Using the spin of an open shell in a 2-RDM bound: 7 electrons in 6 orbitals of BS at 1.90 Å

BS, with its nuclei 1.90 Å apart along z. We keep 7 electrons in 6 localized ROHF/cc-pVDZ orbitals of the doublet, and freeze the other 14. Filled in the mean field: 1 = σ(B–S), 2 = πx(B–S), 3 = πy(B–S). Half filled: 4 = sp(B). Empty: 5 = πy*(B–S), 6 = σ*(B–S).

H = Σ h_pq E_pq + ½ Σ (pq|rs)(E_pq E_rs − δ_qr E_ps), where E_pq = a_p†a_q + b_p†b_q, and a and b annihilate up and down electrons. Our bounds are for this finite model, defined by these rounded integrals, with h_pq = h_qp, (pq|rs) = (qp|rs) = (rs|pq) and all others zero. All energies are in millihartree.
h11 = −2987, h22 = −2473, h33 = −2473, h44 = −2210, h55 = −2191, h66 = −2282, h14 = 205, h16 = 12, h35 = 56, h46 = −146
(11|11) = 524, (11|22) = 373, (11|33) = 373, (11|44) = 369, (11|55) = 401, (11|66) = 467, (22|22) = 411, (22|33) = 371, (22|44) = 261, (22|55) = 291, (22|66) = 372, (33|33) = 411, (33|44) = 261, (33|55) = 309, (33|66) = 372, (44|44) = 499, (44|55) = 405, (44|66) = 355, (55|55) = 430, (55|66) = 377, (66|66) = 454
(12|12) = 36, (13|13) = 36, (14|14) = 53, (15|15) = 41, (16|16) = 92, (23|23) = 20, (24|24) = 7, (25|25) = 7, (26|26) = 19, (34|34) = 7, (35|35) = 65, (36|36) = 19, (45|45) = 43, (46|46) = 44, (56|56) = 27
(11|14) = −55, (11|16) = 44, (11|35) = 24, (11|46) = 8, (22|14) = −53, (22|16) = −34, (22|35) = −45, (22|46) = 42, (33|14) = −53, (33|16) = −34, (33|35) = −56, (33|46) = 42, (44|14) = 54, (44|16) = 47, (44|35) = 63, (44|46) = −68, (55|14) = 21, (55|16) = 64, (55|35) = 57, (55|46) = −25, (66|14) = −46, (66|16) = 21, (66|35) = 1, (66|46) = 13
(12|24) = −4, (12|26) = −8, (13|15) = 22, (13|34) = −4, (13|36) = −8, (13|45) = 16, (13|56) = 25, (14|16) = 24, (14|35) = 32, (14|46) = −34, (15|34) = 8, (15|36) = 14, (15|45) = 30, (15|56) = 25, (16|35) = 57, (16|46) = −36, (23|25) = −6, (24|26) = 7, (34|36) = 7, (34|45) = 11, (34|56) = −1, (35|46) = −34, (36|45) = 2, (36|56) = 1, (45|56) = 12

How cheaply can we narrow the window on the energy E of the lowest doublet, and how much comes from its spin alone? The variational 2-RDM (two-electron reduced density matrix) lower bound, or bootstrap, is a semidefinite program. Its unknowns are the one- and two-body moments (expectation values), and it minimizes ⟨H⟩ under conditions that the true state meets. The moments that it finds, the minimizer, need not be those of any state. They can be taken real, and averaged over spin rotations and the changes of orbitals' signs that leave H unchanged. For an open shell, averaging over rotations makes the program smaller but the bound weaker. We start with the sum rules ⟨N⟩ = 7, ⟨E_pq N⟩ = 7⟨E_pq⟩ and ⟨S²⟩ = ¾, and with ⟨O†O⟩ ≥ 0 for every O that removes two electrons (the P condition), adds two (Q) or moves one (G). Our plan from the start is to take the state with Sz = S in place of the average over rotations. In the first step we compare that with some cheap conditions, and then we set a target for the gap. At each later step we try further conditions, going on to larger ones, up to a limit, if none gains much. We shortlist them by their results, and from that list keep the cheapest that meets the target, or else the cheapest that gains at least half as much as the best.

For orbital 1, say, α1 = a1†a1, β1 = b1†b1, α1′ = 1 − α1, n1 = E11, m1 = 2 − n1, q1 = n1 − 1, S1 is its spin, and z1, s1 and d1 project on zero, single and double occupation. A configuration lists the number of electrons in each orbital. The upper bound comes from a trial state, here the lowest doublet eigenvector, at −10771.936. Its main configurations, with their weights rounded down, are 222100 91.8%, 221110 3.0%, 220120 1.4%, 121111 1.2%, 121210 0.58%, 221011 0.45%. Numbers are computed in floating point unless they are called proved. Proved bounds are rounded outwards. Unproved energies and gains can be off by 1 in their last digit, as we round them so that they add up. Working uses the printed numbers, an expectation value given without working uses the unrounded moments, and a 0 may be a small number rounded.

Step 1. P, Q and G give −10783.272, which leaves a gap of 11.336. We show a few of the moments, rounded, in units of 10⁻⁴. We mostly pick ones that differ a lot from the trial state's, or that a test below depends on.
moment | meaning | trial state | minimizer
d6 | σ*(B–S) doubly occupied | 53 | 148
q4 | excess electrons in sp(B) | −16 | 524
s4 | sp(B) singly occupied | 9845 | 9393
m1n6 | holes in σ(B–S) times electrons in σ*(B–S) | 323 | 643
S1·S2 | spin correlation of σ(B–S) and πx(B–S) | 0 | 48
S4·S6 | spin correlation of sp(B) and σ*(B–S) | −9 | −217
E64 | an electron from sp(B) to σ*(B–S) | 497 | 866
Against the trial state, the minimizer changes the terms of H that move no electrons by +20.59. Among the others, it saves most on moving an electron from sp(B) to σ*(B–S) (−8.90), then a pair from σ(B–S) to σ*(B–S) (−7.05), then an electron from σ(B–S) to σ*(B–S) (−3.62).

In this step we search separately for inequalities that involve the total spin, and reserve up to two numbered tests for them, even if other kinds of test promise more. To find the other numbered tests, we scan thousands of simple inequalities and equations at the minimizer, and pick a few that it breaks, favouring short ones with a large estimated gain.

(1) Let T = S1 + S6, the spin of σ(B–S) and σ*(B–S), and R = S − T. They must couple to spin ½, so T·S = ½(S² + T² − R²) is 0 if T² = 0, and otherwise has these ranges: T² = ¾, −¼ to ¾; T² = 2, −½ to 1. So T² + 3 T·S ≥ 0.
⟨T²⟩ = ⟨¾ s1 + ¾ s6 + 2 S1·S6⟩ = ¾(118) + ¾(201) + 2(−60) ≈ 119
⟨T·R⟩ = ⟨S1·S2 + S1·S3 + S1·S4 + S1·S5 + S2·S6 + S3·S6 + S4·S6 + S5·S6⟩ = 48 + (−81) + (−97) + 42 + 14 + 35 + (−217) + (−55) = −311
With T·S = T² + T·R, ⟨T² + 3 T·S⟩ = ⟨4 T² + 3 T·R⟩ = 4(119) + 3(−311) = −457, which is impossible. The trial state gives 579.

(2) While πx(B–S) holds one electron, the other orbitals have spin 0 or 1, to make ½ in all. Then S2·S = ½(S² + S2² − (S − S2)²) is ¾ or −¼. So S2·S ≤ ¾ s2.
⟨S2·S⟩ = ⟨¾ s2 + S1·S2 + S2·S3 + S2·S4 + S2·S5 + S2·S6⟩ = ¾(173) + 48 + 0 + 8 + 20 + 14 ≈ 220
⟨¾ s2 − S2·S⟩ = ¾(173) − 220 ≈ −90, which is impossible. The trial state gives 0.

(3) An odd number of electrons in σ(B–S), sp(B) and σ*(B–S) leaves a net spin. With Y = m1 − q4 − n6 and T = S1 + S4 + S6, Y + 2Tz is odd, so its square is at least 1, and averaging over rotations gives 3Y² + 4T² ≥ 3.
⟨Y²⟩ = ⟨1 + m1 + n6 + 2 z1 − s4 + 2 d6 − 2 m1q4 − 2 m1n6 + 2 q4n6⟩ = 10000 + 397 + 496 + 2(140) − 9393 + 2(148) − 2(−24) − 2(643) + 2(−95) = 648
⟨T²⟩ = ⟨¾ s1 + ¾ s4 + ¾ s6 + 2 S1·S4 + 2 S1·S6 + 2 S4·S6⟩ = ¾(118) + ¾(9393) + ¾(201) + 2(−97) + 2(−60) + 2(−217) = 6536
⟨3Y² + 4T² − 3⟩ = 3(648) + 4(6536) − 30000 = −1912, which is impossible. The trial state gives 673. Mixing in 1912/2585 ≈ 74% of the trial state would repair it, so alone it can close at most that much of the gap.

Erdahl's T1 condition is ⟨O†O + OO†⟩ ≥ 0 for any sum O of products of three annihilators. The three-body terms cancel. T2 is like T1, but for products of a creator followed by two annihilators. Braces limit O to some orbitals. Three sets in braces give the orbitals for each of O's three factors. Doublet or quartet limits O to that spin. We can ask that a few orbitals have a positive reduced density matrix, with only the electron numbers and spins that the other orbitals can complete. Its higher moments are new unknowns, shared with any other condition on those orbitals.
A condition's cost is its number of Lagrange multipliers: one for an equation or inequality, and r(r + 1)/2 for each spin block with r rows, which makes 2034 for P, Q and G. Its least eigenvalue is that of its matrix at the current minimizer, in the moments' units, with a row for each distinct product of operators. Its gain is the rise in the bound when we add it and solve again. A density matrix has a row for each allowed state. Higher moments are chosen to make the least eigenvalue as large as possible, even where kept conditions share them.
Instead of averaging over rotations, we can take the member |ψ⟩ of the multiplet with Sz = S. Its up and down moments are then separate unknowns, the sum rules say that N↑ − 4, N↓ − 3 and S₊ = Σ a_p†b_p annihilate it, and each block has one change in Sz instead of one spin.
To search for good orbitals for a type of condition, we estimate the gains of many choices, solve with up to three of the most promising, and list the best. Other candidates may just take the orbitals of a numbered test. In all we solve with 13 conditions, and list 9.
condition | cost | least eigenvalue | gain
(3) alone | 1 | – | 0.688
(2) for every choice of orbitals | 6 | – | 0.281
(1) for every choice of orbitals | 15 | – | 0.200
density matrix of {1,4,6} | 104 | −7.2 | 2.037
quartet T1 | 210 | −86 | 1.807
T2 on {1,4,6} | 423 | −109 | 1.182
doublet T1 on {1,6}{1,2,4,5}{2,3,4,5,6} | 1128 | −124 | 4.166
T2 on {1,3,5,6}†{1,4}{4,5,6} | 1200 | −107 | 2.618
P, Q and G for Sz = S | 5772 | – | 6.661
Taking Sz = S gains most in this table, but we put a low cap on the others' cost. Adding all of T1 instead would gain 7.185 at a cost of 2695. As planned, we take Sz = S from now on, and the gap falls to 4.675. We set a target of 0.4.

Step 2.
moment | meaning | trial state | minimizer
m2 | holes in πx(B–S) | 12 | 110
m1n6 | holes in σ(B–S) times electrons in σ*(B–S) | 323 | 479
α2 − β2 | spin density of πx(B–S) | 0 | 73
α4 − β4 | spin density of sp(B) | 9669 | 9470
E61² | a pair from σ(B–S) to σ*(B–S) | −1195 | −1594

(4) In a doublet, the spins of σ(B–S) and πx(B–S) are correlated equally along every axis, since S1·S2 − 3 S1z S2z has spin 2, which can't couple ½ to ½.
⟨S1·S2 − 3 S1z S2z⟩ = ⟨−½ α1′α2′ + ½ β1′α2′ + ½ α1′β2′ − a1†b2†b1a2 − ½ β1′β2′⟩ = −½(11) + ½(3) + ½(9) − (−2) − ½(76) = −35.5, which is impossible.

(5) This tests the amplitude for moving two electrons from sp(B) to σ(B–S) and σ*(B–S) with the T1 operators u = b1a5a6, v = a4b4a5 and w = a1b5a6, writing (u,v) for ⟨u†v + vu†⟩.
(u,u) = ⟨β1α5α6 + β1′α5′α6′⟩ = ⟨β1′ − β1′α5 − β1′α6 + α5α6⟩ = 225 − 167 − 124 + 97 = 31
(v,v) = ⟨α4β4α5 + α4′β4′α5′⟩ = ⟨1 − α4 − β4 − α5 + α4β4 + α4α5 + β4α5⟩ = 10000 − 9769 − 299 − 715 + 142 + 541 + 158 = 58
(w,w) = ⟨α1β5α6 + α1′β5′α6′⟩ = ⟨α1′ − α1′β5 − α1′α6 + β5α6⟩ = 157 − 66 − 138 + 114 = 67
(u,v) = ⟨a6†b1†b4a4⟩ = −66
(u,w) = ⟨−a1†b5†b1a5⟩ = 39
(v,w) = 0
For O = 3u + 2v − w, (O,O) = 9(31) + 4(58) + 67 + 12(−66) − 6(39) − 4(0) = −448, which is impossible. The trial state gives 247.

Spin-resolved P, Q and G count only the part of O|ψ⟩ whose spin equals its Sz = M ≥ 0. With O′ = [S₊, O] and O″ = [S₊, O′], its squared norm is ⟨O†O⟩ − ⟨O′†O′⟩/(2M + 2) + ⟨O″†O″⟩/(2(2M + 2)(2M + 3)). The quadrupole sum rules say that all two-body operators of spin 2 have zero expectation in a doublet.
We solve with 12 conditions, and list 9.
condition | cost | least eigenvalue | gain
quadrupole sum rules | 120 | – | 0.548
T1 on {5}{1,4}{4,6} | 122 | −47 | 0.616
density matrix of {1,4,6} | 218 | – | 0.739
T2 on {3,5}†{1,6}{4,6} | 462 | −31 | 0.210
T1 on {1,4,5,6} | 620 | −53 | 0.983
spin-resolved P | 786 | −17 | 0.036
spin-resolved Q | 786 | −23 | 0.180
T1 on {5,6}{4,5,6}{1,3,4,6} | 1048 | −59 | 1.765
spin-resolved G | 3294 | −39 | 0.758
We keep T1 on {1,4,5,6}, and the gap falls to 3.692.

Step 3.
moment | meaning | trial state | minimizer
q4 | excess electrons in sp(B) | −16 | 68
s4 | sp(B) singly occupied | 9845 | 9735
α3 − β3 | spin density of πy(B–S) | −144 | −74
α4 − β4 | spin density of sp(B) | 9669 | 9487
E61² | a pair from σ(B–S) to σ*(B–S) | −1195 | −1491

(6) In a doublet, the spins of sp(B) and πy*(B–S) are correlated equally along every axis, since S4·S5 − 3 S4z S5z has spin 2, which can't couple ½ to ½.
⟨S4·S5 − 3 S4z S5z⟩ = ⟨−½ α4α5 + ½ β4α5 + ½ α4β5 − a4†b5†b4a5 − ½ β4β5⟩ = −½(531) + ½(152) + ½(234) − (−57) − ½(53) = −42, which is impossible.

We solve with 11 conditions, and list 8.
condition | cost | least eigenvalue | gain
quadrupole sum rules | 120 | – | 0.438
density matrix of {1,4,6} | 218 | – | 0.299
T2 on {1,4,6}†{4}{3,5} | 384 | −32 | 0.133
spin-resolved Q | 786 | −5.8 | 0.109
spin-resolved P | 786 | −13 | 0.025
T1 on {5,6}{4,5,6}{1,3,4,6} | 1048 | −45 | 0.888
T1 on {3,4,5}{3,4,5}{1,3,4,6} | 1178 | −56 | 0.749
spin-resolved G | 3294 | −34 | 0.512
We keep T1 on {5,6}{4,5,6}{1,3,4,6}, and the gap falls to 2.804.

Step 4.
moment | meaning | trial state | minimizer
m2 | holes in πx(B–S) | 12 | 81
z2 | πx(B–S) empty | 6 | 27
α3 − β3 | spin density of πy(B–S) | −144 | −75
α4 − β4 | spin density of sp(B) | 9669 | 9524
E61² | a pair from σ(B–S) to σ*(B–S) | −1195 | −1398
Against the trial state, the minimizer changes the terms of H that move no electrons by +6.59. Among the others, it saves most on moving a pair from σ(B–S) to σ*(B–S) (−1.86), then an electron from πy(B–S) to πy*(B–S) (−1.60), then an electron from sp(B) to σ*(B–S) (−1.51).

(7) In a doublet, the spins of σ(B–S) and πy*(B–S) are correlated equally along every axis, since 3 S1z S5z − S1·S5 has spin 2, which can't couple ½ to ½.
⟨3 S1z S5z − S1·S5⟩ = ⟨−½ α1′α5 + ½ β1′α5 + ½ α1′β5 + a1†b5†b1a5 − ½ β1′β5⟩ = −½(74) + ½(134) + ½(59) + (−35) − ½(95) = −23, which is impossible.

(8) X = α2′ + β4 − β2′ takes integer values, so X(X − 1) ≥ 0.
⟨½X(X − 1)⟩ = ⟨β2′ − α2′β2′ + α2′β4 − β2′β4⟩ = 49 − 27 + 11 − 44 = −11, which is impossible. The trial state gives 0.

We solve with 15 conditions, and list 11.
condition | cost | least eigenvalue | gain
(8) alone | 1 | – | 0.034
quadrupole sum rules | 120 | – | 0.247
density matrix of {1,2,4} | 218 | – | 0.147
T2 on {1,6}†{1,4}{3,5} | 672 | −12 | 0.033
spin-resolved P | 786 | −17 | 0.032
spin-resolved Q | 786 | −13 | 0.072
T1 on {1,4}{3,5}{1,3,4,5,6} | 1128 | −23 | 0.505
T1 on {3,4,5}{3,4,5}{1,3,4,6} | 1178 | −32 | 0.280
T2 on {1,4,5,6}†{1,3,5}{1,3,5} | 2508 | −16 | 0.045
T1 on {1,3,4,5,6} | 2660 | −42 | 1.197
spin-resolved G | 3294 | −30 | 0.305
We keep T1 on {1,3,4,5,6}, and the gap falls to 1.607.

Step 5.
moment | meaning | trial state | minimizer
m2 | holes in πx(B–S) | 12 | 72
α3 − β3 | spin density of πy(B–S) | −144 | −102
α4 − β4 | spin density of sp(B) | 9669 | 9583
S1·S2 | spin correlation of σ(B–S) and πx(B–S) | 0 | 11
E64 | an electron from sp(B) to σ*(B–S) | 497 | 537

(9) The spin of σ(B–S) can couple to πx(B–S) only while that holds one electron, and S1·S2 is −¾ in a singlet and ¼ in a triplet. So S1·S2 ≤ ¼ s2.
⟨¼ s2 − S1·S2⟩ = ¼(22) − 11 = −5.5, which is impossible. The trial state gives 0.

(10) In a doublet, the spins of πx(B–S) and πy(B–S) are correlated equally along every axis, since 3 S2z S3z − S2·S3 has spin 2, which can't couple ½ to ½.
⟨3 S2z S3z − S2·S3⟩ = ⟨½ α2′α3′ − ½ β2′α3′ − ½ α2′β3′ + a2†b3†b2a3 + ½ β2′β3′⟩ = ½(2) − ½(7) − ½(15) + (−5) + ½(2) = −14, which is impossible.

T2′ extends T2 by letting each of its two squares add its own single annihilators, on any of the same orbitals, to O.
We solve with 21 conditions, and list 12. From a long list like this one we also drop some at random, but never the best of all.
condition | cost | least eigenvalue | gain
(9) alone | 1 | – | 0.018
(9) for every choice of orbitals | 30 | – | 0.018
quadrupole sum rules | 120 | – | 0.135
T2 on {2}†{2}{1,3,4,5} | 176 | −11 | 0.031
density matrix of {1,2,3} | 218 | – | 0.046
spin-resolved Q | 786 | −2.7 | 0.033
spin-resolved P | 786 | −1.6 | 0.004
T1 on {1,2,4,5,6} | 2660 | −8.2 | 0.062
spin-resolved G | 3294 | −9.7 | 0.192
T2′ on {1,2}†{1,2}{1,2,3,4,5,6} | 5312 | −11 | 0.048
all of T1 | 8610 | −11 | 0.347
T2 on {1,3,4,5,6}†{1,3,4,5}{1,3,4,5,6} | 31620 | −19 | 0.890
We keep T2 on {1,3,4,5,6}†{1,3,4,5}{1,3,4,5,6}, and the gap falls to 0.717.

Step 6. The unit is now 10⁻⁵.
moment | meaning | trial state | minimizer
m2 | holes in πx(B–S) | 119 | 388
q4 | excess electrons in sp(B) | −161 | 18
α4 − β4 | spin density of sp(B) | 96688 | 96211
α5 − β5 | spin density of πy*(B–S) | 3072 | 3252
E61E53 | electrons from σ(B–S) to σ*(B–S) and from πy(B–S) to πy*(B–S) | −18825 | −19423

(11) In a doublet, the spins of πx(B–S) and sp(B) are correlated equally along every axis, since S2·S4 − 3 S2z S4z has spin 2, which can't couple ½ to ½.
⟨S2·S4 − 3 S2z S4z⟩ = ⟨½ α2′α4 − ½ β2′α4 − ½ α2′β4 − a2†b4†b2a4 + ½ β2′β4⟩ = ½(106) − ½(166) − ½(68) − 36 + ½(162) = −19, which is impossible.

We solve with 8 conditions, and list 7.
condition | cost | least eigenvalue | gain
quadrupole sum rules | 120 | – | 0.047
density matrix of {1,2,4} | 218 | – | 0.048
spin-resolved P | 786 | −0.53 | 0.001
spin-resolved Q | 786 | −14 | 0.011
spin-resolved G | 3294 | −18 | 0.036
all of T1 | 8610 | −48 | 0.081
T2 on {1,2,3,4,5,6}†{1,4,5,6}{1,2,4,5,6} | 45480 | −68 | 0.043
We keep the quadrupole sum rules, and the gap falls to 0.670.

We stop here, at our limit of six steps.

The bound falls short of the target. All three spin-resolved conditions and the quadrupole sum rules, in place of our additions, would leave 3.227. Leaving out each addition in turn would lose 0.000, 0.000, 0.031, 0.802 and 0.047. For comparison, P, Q and G for Sz = S would leave 1.260 with all of T1 at a cost of 8610, or 0.110 with all of T2′ at a cost of 109632.

For the conditions that we kept, the Lagrange multipliers write H as a constant plus terms with nonnegative expectation values (a sum-of-squares certificate, too long to print). Rounding them and the trial state, checking in exact arithmetic and rounding the result outwards proves −10772.606 ≤ E ≤ −10771.935.
Evaluating the certificate in the trial state shows where the remaining gap is, rounded so as to add up: 0.055 in P, 0.079 in Q, 0.323 in G, 0.024 in T1 on {1,3,4,5,6} and 0.189 in T2 on {1,3,4,5,6}†{1,3,4,5}{1,3,4,5,6}. The other conditions have under 0.001 each.